The mixture A₃B in a one-dimensional trap, with contact forces

Three bosons A of mass 1 and one particle B of mass 2 move in ℝ, each with p²/2m + ½mx² (ħ = ω = 1). A pair at distance r has V = −0.25δ(r) for AA and V = −0.5δ(r) for AB. E is the ground-state energy.

Bounds, including those on the pairs' levels, are rounded outwards (lower ones down, upper ones up). The gap and percentages come from the printed numbers.

The total mass is 3 + 2 = 5. Post's identity makes H − 1/2 a sum of pair terms ½wp² + ½kr² + V, with k = mm′/5 and w = (m + m′)²/(5mm′). For gδ(r) the lowest level is η√(wk), where 2Γ(¾ − η/2)/Γ(¼ − η/2) = −γ and γ = g/(w³k)^¼.
pair | number | k | w | √(wk) | γ | η | level ≥
AA | 3 | 1/5 | 4/5 | 0.4000 | −0.44194 | 0.2026 | 0.0810
AB | 3 | 2/5 | 9/10 | 0.6000 | −0.6804 | −0.0042 | −0.0026
So E ≥ 0.5 + 3 × 0.0810 − 3 × 0.0026 = 0.7352.

The internal kinetic energy of A₃ can be reshared, since any normalized mix of pᵢ − P/N, pⱼ − P′/N′ and two species' relative momentum is conjugate to r, with P and P′ their total momenta. A share s from N bosons of total mass M gives like pairs w = 4s/M, and n unlike pairs √w = Σ√(s(N − 1)²/Mn) + √((M + M′)²/5MM′n). A gives 0.52 (was 3/5) to AA and 0.48 (was 2/5) to AB (8 ms to optimize).
pair | w, rounded down | √(wk) | γ | η | level ≥
AA | 0.52 × 4/3 ≥ 0.69333 | 0.37238 | −0.49201 | 0.16217 | 0.0603
AB | [√(0.48 × 4/9) + √(5/18)]² ≥ 0.97797 | 0.6255 | −0.6393 | 0.0341 | 0.0213
Now E ≥ 0.5 + 3 × 0.0603 + 3 × 0.0213 = 0.7448.

From above take exp(−½Σar²), with a = 0.27 for AA and 0.62 for AB. A pair has ⟨r²⟩ = (1/2)R and ⟨δ⟩ = 1/√(πR), where R is its resistance in a network of conductances a. Modes within A have stiffness 3 × 0.27 + 1 × 0.62 = 1.43. Energies are rounded up.
pair | R | (1/4)a(1/m + 1/m′) | (1/4)kR | ⟨V⟩ | all such pairs
AA | 2/1.43 ≈ 1.399 | 0.1350 | 0.0700 | −0.1192 | 0.2574
AB | (2/3)/1.43 + 1/1.860 ≈ 1.004 | 0.2325 | 0.1004 | −0.2815 | 0.1542
With the centre of mass, E ≤ 0.9116.

So 0.7448 ≤ E ≤ 0.9116. The gap 0.1668 is 14% of the trial state's Σ|⟨V⟩| = 1.20, and resharing closed 5% of Post's. Gaussians of the unrounded widths overshoot the reshared levels by totals of 0.0433 for AA and 0.1235 for AB, leaving under 0.0001 for the trial state's extra kinetic energy and rounding.

Changing only AB gives:
V for AB | A's share to AB | Post | reshared | upper
0.5δ(r) | 0.24 | 2.179 | 2.201 | 2.353
−0.25δ(r) | 0.36 | 1.247 | 1.248 | 1.317
−δ(r) | 0.67 | −0.733 | −0.541 | −0.021